Weighted clusters for the spin-1 bilinear-biquadratic model on the bond-decorated CdSO₄ net, J = (1, 1), b = −2

Spins 1 sit on the infinite CdSO₄ net with an extra site on every bond. Its 3D cell has six sites (A1, A2, B1, B2, C1, C2), and B1(−1,0,0) is B1 shifted by (−1,0,0) cells. Each cell's eight bonds form two symmetry classes:
class 1, J₁ = 1: A1–B1, A1–B1(−1,0,0), A2–B2, A2–B2(0,1,0) (making chains)
class 2, J₂ = 1: A1–C1, A1–C2, A2–C1, A2–C2(0,0,−1) (making chains)
H = Σ J [Sᵢ·Sⱼ + b (Sᵢ·Sⱼ)²] counts each bond once, with b = −2 and ħ = 1. Bound the ground-state energy per site, e.

Bounds are rounded outwards (lower ones down, upper ones up). Gaps and percentages come from the printed numbers.

Let c₁, c₂ be the means of ⟨S·S⟩ over each class and q₁, q₂ those of ⟨(S·S)²⟩ over each class. Then e = (2/3)c₁ + (2/3)c₂ − (4/3)q₁ − (4/3)q₂. One bond has S·S = −2, −1, 1 at total spin 0, 1, 2, with levels −10, −3, −1. Term by term, e ≥ −(4/3) × 10 > −13.3334.

Any state bounds e from above. These repeat a unit along the given cell vectors, perhaps with commuting or disjoint gates on top, so that interval arithmetic can evaluate them on the infinite lattice.
optimized unit | repeated by | e ≤
six unentangled spins | (1,0,0) (0,1,0) (0,0,1) | −6.6666
one 10-site and one 8-site cluster | (1,0,0) (0,1,0) (0,0,3) | −7.5359
two 9-site clusters joined by six 3-site gates | (1,1,0) (1,−2,0) (0,0,1) | −7.8609

For Anderson's cluster bound, spread one cell's total couplings, 4 for c₁, 4 for c₂, −8 for q₁ and −8 for q₂, over the matching terms in a cluster, to make an operator W. Averaged over its symmetry copies, ⟨W⟩ = 6e in the ground state, so e ≥ λ/6 for its lowest eigenvalue λ. The weights can be tuned, and other terms added with weights that cancel over equivalent places, since neither changes that average. These are six of 33 clusters tried with tuned weights, each the best trade-off of bound and simplicity in its size range, except IV, picked as a weaker contrast:
I, A1 with three of its four neighbours: A1, B1(−1,0,0), C1, C2
II, A1 with its four neighbours: A1, B1, B1(−1,0,0), C1, C2
III, A1 with its four neighbours and two further sites: A1, B1, B1(−1,0,0), C1, C2, A1(1,0,0), A1(−1,0,0)
IV, C1 with its two neighbours and four further sites: C1, A1, A2, B1, B2, B1(−1,0,0), B2(0,1,0)
V, a class-2 bond with its four neighbours and two further sites: A1, C1, A2, C2, B1, B1(−1,0,0), A1(1,0,0), A1(−1,0,0)
VI, B1 with its two neighbours and seven further sites: B1, A1, A1(1,0,0), B1(−1,0,0), C1, C2, B1(1,0,0), C1(1,0,0), C2(1,0,0), A1(−1,0,0)

The table has certified lower bounds on e, with the number of free weights in brackets. The gap is from a row's best bound to the best trial state's energy, relative to 4.3053, that state's depth below the infinite-temperature energy −32/9.
cluster | sites | bonds by class | equal weights | tuned weights | added pair terms | added four-site terms | gap | seconds
I | 4 | 1+2 | −9.0983 | none free | none free | none free | 29% | <0.1
II | 5 | 2+2 | −8.1154 | none free | none free | none free | 5.9% | <0.1
III | 7 | 4+2 | −9.2394 | −8.0977 (2) | none free | none free | 5.5% | 0.3
IV | 7 | 4+2 | −8.5312 | none free | none free | none free | 16% | <0.1
V | 8 | 4+3 | −9.6079 | −8.0889 (6) | −8.0839 (10) | −8.0836 (30) | 5.2% | 5
VI | 10 | 5+4 | −8.4373 | −8.0492 (10) | −8.0197 (32) | not run | 3.7% | 26
On VI, tuned weights close 67% of the gap from −8.4373 and added pair terms 5.1%. The 5 sites of II beat the 7 of IV by 0.4158.

Number the sites of V from 1 to 8. Each row's terms share its weight evenly.
for | terms | equal weight | mean in a ground state of that W | tuned weight
c₁ | 1–5, 1–6 | 2 | −0.437 | 4.57
c₁ | 5–7, 6–8 | 2 | −1.935 | −0.57
c₂ | 1–2 | 4/3 | −0.542 | 2.51
c₂ | 1–4 | 4/3 | −1.781 | 1.86
c₂ | 2–3 | 4/3 | −1.900 | −0.37
q₁ | 1–5, 1–6 | −4 | 1.756 | −7.12
q₁ | 5–7, 6–8 | −4 | 3.873 | −0.88
q₂ | 1–2 | −8/3 | 1.878 | −3.58
q₂ | 1–4 | −8/3 | 3.594 | −3.85
q₂ | 2–3 | −8/3 | 3.813 | −0.57
Equal weights let q₁ be 1.756 on 1–5 but 3.873 on the equivalent 5–7. Tuning gives these two terms the weights −3.6 and −0.44, and both means become 2.444 in a mixture of the tuned W's lowest states. For total Sᶻ = 4, 5, 6, 7, 8, W's lowest levels are −48.5404, −48.5404, −48.5404, −19.1538, −8.0000, and no other sector goes below the least of them. With these rounded weights, interval Cholesky factorization proves W ≥ −48.5405, so e ≥ −8.0901. The table's −8.0889 comes from a separate certificate, with the weights tuned to seven decimals.

That optimum still tells apart operators that the lattice makes equivalent. Added terms equalize the set below, the best of up to four tried, using one of the four further free weights.
added terms | mean beforehand | weight
S·S on 2–5, 2–6 | 0.904 | −1.97
S·S on 4–5, 4–6 | 0.919 | 1.97
The ten earlier weights are now 4.54, −0.54, 1.31, 3.18, −0.49, −7.16, −0.84, −4.43, −2.81, −0.76. With this rounding, W ≥ −48.5153, so e ≥ −8.0859, a gain of 0.0042. The table's −8.0839 comes from a separate certificate, with all ten free weights tuned to seven decimals.

The best lower bound is the table's entry for VI with added pair terms, whose certificate isn't printed. So −8.0197 ≤ e ≤ −7.8609, which is 1.1943 to 1.3531 below the unentangled state's −6.6666. Diagonalizing 12 sites with periods (1,1,0) (1,−1,0) (0,0,1) gives an uncertified −7.9611.
uncertified mean | optimum of cluster VI | best trial state | difference × coefficient in e
c₁ | −1.0471 | −1.1063 | −0.0395
c₂ | −1.2100 | −1.1075 | 0.0683
q₁ | 2.3287 | 2.3936 | −0.0865
q₂ | 2.5574 | 2.3952 | 0.2163
The last column adds up to 0.1586, which differs from cluster VI's gap of 0.1588 owing to rounding.

Retuning cluster V, without added terms, at other values of b gives these bounds, beside its uncertified means:
b | e ≥ | c₁ | c₂ | q₁ | q₂
−3.5 | −13.0310 | −1.09 | −1.11 | 2.46 | 2.49
−3 | −11.3797 | −1.10 | −1.12 | 2.46 | 2.49
−2.5 | −9.7319 | −1.12 | −1.14 | 2.45 | 2.48
−1.5 | −6.4531 | −1.16 | −1.18 | 2.43 | 2.46
−1 | −4.8292 | −1.19 | −1.21 | 2.41 | 2.44
0 | −1.6667 | −1.25 | −1.25 | 2.29 | 2.29
Used as a trial state at another b, the original ground state has energy e + ((2/3)q₁ + (2/3)q₂)(b + 2), which can't be below that row's bound. Since e ≤ −7.8609, b = 0 gives (2/3)q₁ + (2/3)q₂ ≥ (−1.6667 + 7.8609)/2 ≥ 3.097 and b = −3.5 gives (2/3)q₁ + (2/3)q₂ ≤ (−13.0310 + 7.8609)/(−1.5) ≤ 3.447.